A band-filling lower bound for the Hubbard model on the cross-linked ladder at n = 1

Spin-½ electrons move on an infinite one-dimensional lattice with sites A and B in each cell. Each cell's bonds, with the far end's cell offset in brackets, are of three types:
  α (legs): A–A(1), B–B(1), with t = 1
  β (rungs): A–B, with t = 2
  γ (diagonals): A–B(1), B–A(1), with t = 0.25
Each site has five bonds.

  H = −Σ_bonds t T_ij + Σ_sites U d_i,

with T_ij = Σ_σ (c†_iσ c_jσ + h.c.), n_i = n_i↑ + n_i↓ and d_i = n_i↑ n_i↓. Here U = 4. There is n = 1 electron per site, and e is the ground-state energy per site. How well does Pauli's principle for the Hubbard operators bound e?

Bounds are rounded outwards (lower ones down, upper ones up). Gaps and percentages come from the printed numbers.

All sites are equivalent, so a ground state averaged over lattice symmetries and spin rotations has ⟨n_iσ⟩ = 1/2. Split c_σ into ξ_σ = c_σ(1 − n_−σ) and η_σ = c_σ n_−σ. Their mean anticommutators are 1/2 and 1/2, with no cross term. On a site Σ_σ η†η = 2d and ξ†η = 0, so for any μ and λ, H − μN is a quadratic form in (ξ, η). Each level ε of the hopping matrix gives it the block [[ε − μ, ε − λ], [ε − λ, ε − μ + 2]]. Since 0 ≤ A†A ≤ {A, A†} for any sum A of these operators, the matching block of occupations lies between 0 and diag(1/2, 1/2). Its least energy f is the sum of the negative eigenvalues of that diagonal matrix times the form's block. They solve E² − τE + D = 0, with τ the product's trace and D its determinant. With both spins,
  e ≥ μ + 2 avg f(ε),
where avg is the mean over the levels.

At wave number k the levels solve ε² + (4 cos k)ε − 2.125 − 2 cos k + 1.875 cos 2k = 0. Let w sum the products of t over the walks of j steps from A to each site. By j:
    1: 2 on B; 1 on A(−1), A(1); 0.25 on B(−1), B(1). Σw² = 6.125.
    2: 6.125 on A; 4 on B(−1), B(1); 1.0625 on A(−2), A(2); 1 on A(−1), B, A(1); 0.5 on B(−2), B(2). Σw² = 9635/128.
The moment M_j = avg ε^j is (−1)^j w at the start, and M_2j = Σw². These and longer walks give M_1 = 0, M_2 = 6.125, M_3 = −6, M_4 = 9635/128, M_5 = −143.75, M_6 ≈ 1110.3, M_7 ≈ −2966.1 and M_8 ≈ 18014. Numbers marked ≈ are rounded from exact fractions, which the later steps use.

A site's |t| add up to 4.5, so x = ε/4.5 lies in [−1, 1], and any polynomial p(x) ≤ f there gives a bound. It suffices that p ≤ 0, p ≤ τ and p² − τp + D ≥ 0, which exact root isolation confirms. The mean of x^j is M_j/4.5^j, shown rounded where it is long.
  μ = 1, λ = 0: τ = ε, D = −0.25, p = −1.895x² + 2.25x − 0.762, and 1 + 2(−0.762 − 1.895 × 49/162) gives e ≥ −1.6704.
  μ = 1.2, λ = 0.3: τ = ε − 0.2, D = 0.05ε − 0.2625, p = 1.113x⁴ − 0.215x³ − 2.798x² + 2.611x − 0.721, and 1.2 + 2(−0.721 − 2.798 × 49/162 − 0.215 × (−16/243) + 1.113 × 0.18357) gives e ≥ −1.4977.
  μ = 1.2, λ = 0.2: τ = ε − 0.2, D = −0.25, p = −1.928x⁶ − 0.038x⁵ + 3.748x⁴ − 0.229x³ − 3.699x² + 2.547x − 0.644, and 1.2 + 2(−0.644 − 3.699 × 49/162 − 0.229 × (−16/243) + 3.748 × 0.18357 − 0.038 × (−0.077901) − 1.928 × 0.13371) gives e ≥ −1.4292.
For the last, with each entry rounded from its exact value:
ε | τ | D | roots | f | p
−4.5 | −4.700 | −0.250 | −4.753, 0.053 | −4.753 | −4.803
−3.375 | −3.575 | −0.250 | −3.644, 0.069 | −3.644 | −3.687
−2.25 | −2.450 | −0.250 | −2.548, 0.098 | −2.548 | −2.608
−1.125 | −1.325 | −0.250 | −1.493, 0.168 | −1.493 | −1.494
0 | −0.200 | −0.250 | −0.610, 0.410 | −0.610 | −0.644
1.125 | 0.925 | −0.250 | −0.219, 1.144 | −0.219 | −0.228
2.25 | 2.050 | −0.250 | −0.115, 2.165 | −0.115 | −0.121
3.375 | 3.175 | −0.250 | −0.077, 3.252 | −0.077 | −0.077
4.5 | 4.300 | −0.250 | −0.057, 4.357 | −0.057 | −0.243

Upper bounds come from trial states. Uncorrelated sites, filled at random so as to minimize just the on-site terms, have energy 0. A Hartree–Fock state in a doubled cell (local spins up to 0.30, hardly any net spin) gives e ≤ −1.1339. Matrix-product states of bond dimension 16, 40 and 100 give e ≤ −1.2721, −1.2745 and −1.2747. A gap is the distance from a lower bound to −1.2747, relative to the energy 1.2747 gained over the uncorrelated sites.

Higher degrees use longer walks:
highest degree allowed | μ | λ | lower bound | gap | seconds
2 | 1 | 0 | −1.6704 | 31% | 0.2
4 | 1.2 | 0.3 | −1.4977 | 17% | 0.2
6 | 1.2 | 0.2 | −1.4292 | 12% | 0.4
8 | 1.33 | 0.41 | −1.4023 | 10% | 0.4
12 | 1.31 | 0.38 | −1.3866 | 8.8% | 0.7
16 | 1.33 | 0.37 | −1.3845 | 8.6% | 0.6
24 | 1.33 | 0.37 | −1.3839 | 8.6% | 2

Bounding the two parts of H separately gives −2.0214 for the free band (at degree 24) and 0 for the on-site term, a gap of 59%. The table's last row closes 85% of that. With λ = μ, so that no multiple of ξ†η = 0 is added to H − μ Σ c†c, degree 24 gives −1.6664 in place of −1.3839.

Anderson's bound instead spreads one cell of H − μN over equivalent terms of an operator h on the sites A0 B0 A1 B1 A2 B2, numbered from 1, and takes its lowest level over all particle numbers. Sites are named by position, so B1 is site B of cell 1. The best weights, at μ = 3.09, round to
  h = −2(T_13 + T_24 + T_35 + T_46)/4 − 0.77(T_12 + T_56)/2 − 1.23 T_34 − 0.5(T_14 + T_23 + T_36 + T_45)/4 + 2.48(d_1 + d_2 + d_5 + d_6)/4 + 5.52(d_3 + d_4)/2 − 2.51(n_1 + n_2 + n_5 + n_6)/4 − 3.67(n_3 + n_4)/2.
With 0, 1, 2, … electrons the lowest levels are about 0.00, −3.39, −6.04, −7.03, −7.90, −8.35, −8.804, −8.789, −8.772, −8.52, −8.16, −6.66, −4.36. The proved minimum gives e ≥ [−8.8045 + 3.09 × 2]/2 ≥ −1.3123.
Below, U varies, and new upper bounds are from mean-field states.
U | separate parts | degree 24 | cluster | upper bound
1 | −2.0214 | −1.8062 | −1.7916 | −1.7524
2 | −2.0214 | −1.6404 | −1.6093 | −1.5192
4 | −2.0214 | −1.3839 | −1.3123 | −1.2747
8 | −2.0214 | −1.0349 | −0.9179 | −0.6895
16 | −2.0214 | −0.6600 | −0.5407 | −0.3668
The cluster beats the degree-24 bound in every row.

Result: −1.3123 ≤ e ≤ −1.2747, a gap of 2.9%. The lower bound comes from the cluster, as worked above. The best mean-field energy found, −1.1339, is too high by 0.1408 to 0.1784.